Rydberg blockade on a king's graph with vacancies (17 atoms), at detuning Δ = 0.5

17 atoms sit on a square grid of spacing 1 (dots are empty):
  1  2  3  4  .  .
  .  5  .  6  .  7
  8  .  9 10 11 12
 13 14 15 16 17  .
A radius of 1.6 blockades 33 pairs. No such pair may be doubly excited. In units of half the Rabi frequency, H = −Σ σˣᵢ − Δk on the allowed configurations, where k counts excited atoms and Δ = 0.5. Bound the lowest energy E₀.

Bounds, including those on Hψ/ψ, ⟨k⟩ and the cliques' levels, are rounded outwards (lower ones down, upper ones up). Widths come from the printed bounds.

Keeping the blockade only inside the cliques {1,2,5}, {3,4,6}, {7,11,12}, {8,13,14}, {9,10,15,16}, {17} enlarges the space, which can only lower the energy. Each clique is then a superatom whose drive grows as √size, with lowest level −(0.5 + √(0.25 + 4×4))/2 > −2.266, −(0.5 + √(0.25 + 4×3))/2 = −2 and −(0.5 + √(0.25 + 4×1))/2 > −1.281, so E₀ ≥ −2.266 − 4×2 − 1.281 = −11.547.

Off-diagonal elements are ≤ 0, so E₀ ≥ min Hψ/ψ for any ψ > 0 (Barta). The N(k) configurations with k excitations leave at most F(k) atoms free to be excited. Take ψ = 0.7ᵏ. Then Hψ/ψ (last column) is lowest for an excited set that leaves the most free:
k | N | such a set | its free atoms | F | −k/0.7 − 0.5k − 0.7F ≥
0 | 1 | {} | {1…17} | 17 | −11.9
1 | 17 | {1} | {3,4,6…17} | 14 | −11.73
2 | 103 | {1,3} | {7…17} | 11 | −11.56
3 | 280 | {1,3,7} | {8,9,10,13…17} | 8 | −11.39
4 | 349 | {7,13,15,17} | {1…6} | 6 | −11.92
5 | 175 | {1,7,8,15,17} | {3,4,6} | 3 | −11.75
6 | 18 | {1,3,7,8,9,17} | {} | 0 | −11.58
So this ψ gives E₀ ≥ −11.92. From above, ψ = 0.65ᵏ weights the rows by N×0.4225ᵏ ≈ 1, 7.18, 18.4, 21.1, 11.1, 2.36, 0.102. The unrounded weights give ⟨k⟩ ≥ 2.679, so E₀ ≤ −(0.5 + 2/0.65)⟨k⟩ ≤ −9.58.

Now let ψ be any function of k. Barta gives E₀ ≥ −11.66 if every ratio r(k) = ψ(k+1)/ψ(k) has F(k)r(k) ≤ 11.66 − 0.5k − k/r(k−1). Rounding each down:
  r(0) = 11.66/17 → 0.6858
  r(1) = (11.66 − 0.5 − 1/0.6858)/14 → 0.6929
  r(2) = (11.66 − 1 − 2/0.6929)/11 → 0.7066
  r(3) = (11.66 − 1.5 − 3/0.7066)/8 → 0.7392
  r(4) = (11.66 − 2 − 4/0.7392)/6 → 0.7081
  r(5) = (11.66 − 2.5 − 5/0.7081)/3 → 0.6996
and finally 11.66 − 3 − 6/0.6996 ≈ 0.084 ≥ 0. This is a tridiagonal eigenproblem with squared off-diagonals (k+1)F(k) = 17, 28, 33, 32, 30, 18. Rayleigh's upper bound replaces F(k) by its mean (k+1)N(k+1)/N(k), giving 17, 2²×103/17 ≈ 24.2, 3²×280/103 ≈ 24.5, 4²×349/280 ≈ 19.9, 5²×175/349 ≈ 12.5, 6²×18/175 ≈ 3.70.

Barta's and Rayleigh's bounds, each optimized separately, with parameters counted after symmetry and widths relative to the 6.9284 that driving provably gains below −3:
  ψ(k), from the two tridiagonal eigenvalues (6 parameters): [−11.6559, −9.6099], 30%
  a factor per excited atom (17 parameters, 0.1 s): [−11.0695, −9.8845], 17%
  × a function of k (22 parameters): [−10.8545, −9.8913], 14%
  × a factor per free atom (35 parameters, 0.3 s): [−10.1124, −9.9257], 2.7%
  × pair factors at distance 2 in the blockade graph (69 parameters, 1 s): [−10.0503, −9.9267], 1.8%
  eigenvector (all 943 configurations): [−9.9285, −9.9284]

Eigenvectors also give E₀ ≥ −9.2102 at Δ = 0.25 and −10.723 at 0.75. By concavity in Δ, the ground state's ⟨k⟩ lies between 4(9.9284 − 9.2102) = 2.8728 and 4(10.723 − 9.9284) = 3.1784.